Density-matrix bounds for the disulfane radical cation (HSSH⁺) as the S1–S2 bond stretches, (7e, 7o)

The model geometry is planar C2h, with these bond lengths in Å: S1–S2 2.01; S1–H1, S2–H2 1.36. Angle: H1–S1–S2 94°. Dihedral: H1–S1–S2–H2 180°. From there S1–S2 is set to r = 1.7, 2.01, 2.4, 2.9, 3.4, 4 and 5 Å, the pieces moving rigidly. At each point H is the Coulomb Hamiltonian of 7 electrons in the 7 natural orbitals of a ²Bg CASSCF/def2-SVP solution, with 13 inner orbitals (5 ag, 1 bg, 2 au, 5 bu) kept full. This finite model is defined by its integrals in double precision, and its lower bounds say nothing about the continuum.

Orbitals at 2.01 Å (C2h labels; main atomic weights):
1 (bu): mixed; S 3p 59%, H 1s 35%
2 (ag): σ(S1–S2); S 3p 83%, H 1s 14%
3 (ag): σ(S–S, S–H); S 3p 68%, H 1s 29%
4 (bg): π*(S1–S2); S 3p 100%
5 (bu): σ*(S1–S2); S 3p 77%, H 1s 17%
6 (bu): σ*(S–S, S–H); H 1s 43%, S 3p 35%
7 (ag): σ*(S–H); H 1s 49%, S 3p 39%

E(r) is H's lowest doublet eigenvalue, in millihartree (mEh) from −795.651 hartree. The correlation energy will mean its depth below Φ, the high-spin determinant of these orbitals with most weight in that state. How do the lower bounds hold up along this path, and what do they prove about its shape?

Energy bounds are rounded outwards (lower ones down, upper ones up). The gaps and percentages that follow come from the printed numbers.

⟨H⟩ is linear in the one- and two-electron density matrices (the moments), so its minimum under conditions that every state obeys is a lower bound, here certified in interval arithmetic. The minimizing moments are called the optimum. With annihilators a, occupations n = a†a and their total N, ⟨B†B⟩ ≥ 0 for any linear combination B of monomials aa (D), a†a† (Q) or a†a (G). For aaa (T1) or a†aa (T2), the three-electron terms cancel in ⟨B†B + BB†⟩ ≥ 0. With S_z = S = 1/2, the sum rules are ⟨X(N↑ − 4)⟩ = ⟨X(N↓ − 3)⟩ = ⟨XS₊⟩ = 0 for X = 1 or a†a.

Full CI gives the trial state Ψ (²Bg), which is numerically exact, so the gaps below are the lower bounds' own slack.
r | natural occupations | weight of Φ | correlation energy | E ≤
1.7 Å | 1.99 1.98 1.97 1.00 0.03 0.02 0.01 | 0.97 | 42.6 | 21.279
2.01 Å | 1.98 1.98 1.97 1.00 0.03 0.02 0.02 | 0.96 | 49.0 | −48.754
2.4 Å | 1.98 1.97 1.90 1.00 0.10 0.02 0.02 | 0.93 | 64.4 | −17.787
2.9 Å | 1.98 1.97 1.68 1.00 0.32 0.03 0.02 | 0.82 | 98.5 | 33.008
3.4 Å | 1.97 1.97 1.39 1.00 0.61 0.03 0.03 | 0.68 | 142 | 59.893
4 Å | 1.97 1.97 1.16 1.00 0.84 0.03 0.03 | 0.56 | 184 | 70.355
5 Å | 1.97 1.97 1.03 1.00 0.97 0.03 0.03 | 0.50 | 221 | 73.688
At 4 Å and 5 Å, Φ is a poor reference. It may lie well above the Hartree–Fock determinant, which would make the relative gaps there look smaller.

Lower bounds, with each gap as a share of the correlation energy:
r | DQ | DQG | DQG+T1 | DQG+T1+T2
1.7 Å | −29.6 (119%) | 18.20 (7.2%) | 20.883 (0.93%) | 21.259 (0.047%)
2.01 Å | −112.9 (131%) | −51.70 (6.0%) | −49.158 (0.82%) | −48.782 (0.057%)
2.4 Å | −191.0 (269%) | −20.82 (4.7%) | −18.239 (0.70%) | −17.824 (0.057%)
2.9 Å | −340 (379%) | 30.02 (3.0%) | 32.503 (0.51%) | 32.983 (0.025%)
3.4 Å | −447 (357%) | 57.49 (1.7%) | 59.429 (0.33%) | 59.880 (0.0092%)
4 Å | −560 (343%) | 68.630 (0.94%) | 70.097 (0.14%) | 70.348 (0.0038%)
5 Å | −696 (348%) | 72.345 (0.61%) | 73.580 (0.049%) | 73.683 (0.0023%)
mean seconds | 0.2 | 0.3 | 0.5 | 3.5

Next is the DQG optimum, uncertified. An eigenvalue is the least value of a condition's mean square over B with coefficients of norm 1 (– if above −10⁻⁵).
r | DQG gap | largest difference from Ψ's occupations | T1 eigenvalue | T2 eigenvalue | gap closed by T1
1.7 Å | 3.079 | 0.0021 | −0.0025 | −0.0036 | 87%
2.01 Å | 2.946 | 0.0038 | −0.0034 | −0.0056 | 86%
2.4 Å | 3.033 | 0.0039 | −0.0042 | −0.0066 | 85%
2.9 Å | 2.988 | 0.0021 | −0.0054 | −0.0076 | 83%
3.4 Å | 2.403 | 0.014 | −0.0061 | −0.0087 | 81%
4 Å | 1.725 | 0.019 | −0.0074 | −0.010 | 85%
5 Å | 1.343 | 0.017 | −0.0083 | −0.012 | 92%

At 1.7 Å, where the DQG gap is largest in mEh, Ψ has the leading weights |2221000⟩ 0.972, |2111110⟩ 0.010, |2201200⟩ 0.0058 (digits are occupations of that point's natural orbitals, in order). The DQG optimum violates T1, for example on orbitals 2 [mixed], 3 [σ(S–H)] and 5 [σ*(S–H)]. Take B₁ = a₅↓a₂↓a₂↑ and B₂ = a₅↓a₃↓a₃↑ (braces are anticommutators).
rounded mean of | Ψ | DQG
{B₁†, B₁} = n₂↑n₂↓n₅↓ + (1−n₂↑)(1−n₂↓)(1−n₅↓) = 1 − n₂↑ − n₂↓ − n₅↓ + n₂↑n₂↓ + n₂↑n₅↓ + n₂↓n₅↓ | 0.0077 | 0.0080
{B₂†, B₂} = n₃↑n₃↓n₅↓ + (1−n₃↑)(1−n₃↓)(1−n₅↓) | 0.0050 | 0.0039
{B₁†, B₂} = [n₅↓ + (1−n₅↓)]a†₂↑a†₂↓a₃↓a₃↑ = a†₂↑a†₂↓a₃↓a₃↑ | 0.0056 | 0.0065
In the last column the cross term's size exceeds the Cauchy–Schwarz limit √(0.0080×0.0039) = 0.0056. For B = B₁ − B₂, ⟨B†B + BB†⟩ = 0.0080 + 0.0039 − 2×0.0065 = −0.0011, against 0.0015 in Ψ. Alone, this 2×2 block gives E ≥ 18.22, closing 0.6% of the gap.

That optimum also violates T2, for example on orbitals 2 [mixed], 3 [σ(S–H)] and 5, 6 [σ*(S–H)]. Take B₁ = a†₆↑a₅↓a₂↑ and B₂ = a†₅↑a₅↓a₃↑.
rounded mean of | Ψ | DQG
{B₁†, B₁} = n₂↑n₅↓(1−n₆↑) + (1−n₂↑)(1−n₅↓)n₆↑ = n₆↑ + n₂↑n₅↓ − n₂↑n₆↑ − n₅↓n₆↑ | 0.0082 | 0.0086
{B₂†, B₂} = n₃↑(1−n₅↑)n₅↓ + (1−n₃↑)n₅↑(1−n₅↓) | 0.0052 | 0.0022
{B₁†, B₂} = −[n₅↓ + (1−n₅↓)]a†₂↑a†₅↑a₆↑a₃↑ = −a†₂↑a†₅↑a₆↑a₃↑ | −0.0059 | −0.0057
In the last column the cross term's size exceeds the Cauchy–Schwarz limit √(0.0086×0.0022) = 0.0043. For B = B₁ + 2B₂, ⟨B†B + BB†⟩ = 0.0086 + 4×0.0022 − 4×0.0057 = −0.0054, against 0.0054 in Ψ. Alone, this 2×2 block gives E ≥ 18.22, closing 0.6% of the gap.

At 2.01 Å, Ψ has the leading weights |2221000⟩ 0.964, |2111110⟩ 0.0048, |1121011⟩ 0.0043. The DQG optimum violates T1, for example on orbitals 2 [σ(S1–S2)], 3 [σ(S–S, S–H)], 5 [σ*(S1–S2)], 6 [σ*(S–S, S–H)] and 7 [σ*(S–H)]. Take B₁ = a₇↓a₆↓a₃↑ and B₂ = a₇↓a₅↓a₂↑.
rounded mean of | Ψ | DQG
{B₁†, B₁} = n₃↑n₆↓n₇↓ + (1−n₃↑)(1−n₆↓)(1−n₇↓) = 1 − n₃↑ − n₆↓ − n₇↓ + n₃↑n₆↓ + n₃↑n₇↓ + n₆↓n₇↓ | 0.0064 | 0.0059
{B₂†, B₂} = n₂↑n₅↓n₇↓ + (1−n₂↑)(1−n₅↓)(1−n₇↓) | 0.0049 | 0.0047
{B₁†, B₂} = [n₇↓ + (1−n₇↓)]a†₃↑a†₆↓a₅↓a₂↑ = a†₃↑a†₆↓a₅↓a₂↑ | −0.0050 | −0.0063
In the last column the cross term's size exceeds the Cauchy–Schwarz limit √(0.0059×0.0047) = 0.0053. For B = B₁ + B₂, ⟨B†B + BB†⟩ = 0.0059 + 0.0047 − 2×0.0063 = −0.0020, against 0.0013 in Ψ. Alone, this 2×2 block gains next to nothing.

That optimum also violates T2, for example on orbitals 5 [σ*(S1–S2)], 6 [σ*(S–S, S–H)] and 7 [σ*(S–H)]. Take B₁ = a†₅↓a₇↑a₆↑, B₂ = a†₆↓a₇↑a₅↑ and B₃ = a†₇↓a₆↑a₅↑.
rounded mean of | Ψ | DQG
{B₁†, B₁} = (1−n₅↓)n₆↑n₇↑ + n₅↓(1−n₆↑)(1−n₇↑) = n₅↓ − n₅↓n₆↑ − n₅↓n₇↑ + n₆↑n₇↑ | 0.0072 | 0.0088
{B₂†, B₂} = n₅↑(1−n₆↓)n₇↑ + (1−n₅↑)n₆↓(1−n₇↑) | 0.0051 | 0.0063
{B₃†, B₃} = n₅↑n₆↑(1−n₇↓) + (1−n₅↑)(1−n₆↑)n₇↓ | 0.0051 | 0.0039
{B₁†, B₂} = −[n₇↑ + (1−n₇↑)]a†₆↑a†₆↓a₅↓a₅↑ = −a†₆↑a†₆↓a₅↓a₅↑ | −0.0041 | −0.0066
{B₁†, B₃} = [n₆↑ + (1−n₆↑)]a†₇↑a†₇↓a₅↓a₅↑ = a†₇↑a†₇↓a₅↓a₅↑ | 0.0023 | 0.0016
{B₂†, B₃} = −[n₅↑ + (1−n₅↑)]a†₇↑a†₇↓a₆↓a₆↑ = −a†₇↑a†₇↓a₆↓a₆↑ | −0.0043 | −0.0052
For B = B₁ + 2B₂ + 2B₃, the last column gives ⟨B†B + BB†⟩ = 0.0088 + 4×0.0063 + 4×0.0039 − 4×0.0066 + 4×0.0016 − 8×0.0052 = −0.0120, against 0.0064 in Ψ. Alone, this 3×3 block gains next to nothing.

At 5 Å, Ψ has the leading weights |2221000⟩ 0.499, |2201200⟩ 0.474, |1121011⟩ 0.0061. The DQG optimum violates T2, for example on orbitals 1, 2 [mixed], 3 [σ(S1–S2)] and 5 [σ*(S1–S2)]. Take B₁ = a†₁↓a₃↑a₂↑, B₂ = a†₂↓a₃↑a₁↑ and B₃ = a†₃↓a₅↑a₃↑.
rounded mean of | Ψ | DQG
{B₁†, B₁} = (1−n₁↓)n₂↑n₃↑ + n₁↓(1−n₂↑)(1−n₃↑) = n₁↓ − n₁↓n₂↑ − n₁↓n₃↑ + n₂↑n₃↑ | 0.0063 | 0.0043
{B₂†, B₂} = n₁↑(1−n₂↓)n₃↑ + (1−n₁↑)n₂↓(1−n₃↑) | 0.0063 | 0.0041
{B₃†, B₃} = n₃↑(1−n₃↓)n₅↑ + (1−n₃↑)n₃↓(1−n₅↑) | 0.0019 | 0.0032
{B₁†, B₂} = −[n₃↑ + (1−n₃↑)]a†₂↑a†₂↓a₁↓a₁↑ = −a†₂↑a†₂↓a₁↓a₁↑ | −0.0059 | −0.0050
{B₁†, B₃} = −[n₃↑ + (1−n₃↑)]a†₂↑a†₃↓a₅↑a₁↓ = −a†₂↑a†₃↓a₅↑a₁↓ | 0.0000 | 0.0033
{B₂†, B₃} = −[n₃↑ + (1−n₃↑)]a†₁↑a†₃↓a₅↑a₂↓ = −a†₁↑a†₃↓a₅↑a₂↓ | 0.0000 | 0.0034
For B = B₁ + B₂ − B₃, the last column gives ⟨B†B + BB†⟩ = 0.0043 + 0.0041 + 0.0032 − 2×0.0050 − 2×0.0033 − 2×0.0034 = −0.0118, against 0.0027 in Ψ. Alone, this 3×3 block, the better of two tried, gives E ≥ 72.366, closing 1.6% of the gap.

One point's lower bound and another's upper bound enclose E(5 Å) − E(2.01 Å), which the trial energies put at 122.442.
conditions | at least | at most | width over that
DQG | 72.345 − (−48.754) = 121.099 | 73.688 − (−51.70) = 125.388 | 3.5%
DQG+T1 | 73.580 − (−48.754) = 122.334 | 73.688 − (−49.158) = 122.846 | 0.42%
DQG+T1+T2 | 73.683 − (−48.754) = 122.437 | 73.688 − (−48.782) = 122.47 | 0.027%
DQG proves that 2.01 Å is the lowest of these points in this orbital space, whereas DQ cannot rule out 2.4 Å, 2.9 Å, 3.4 Å, 4 Å or 5 Å.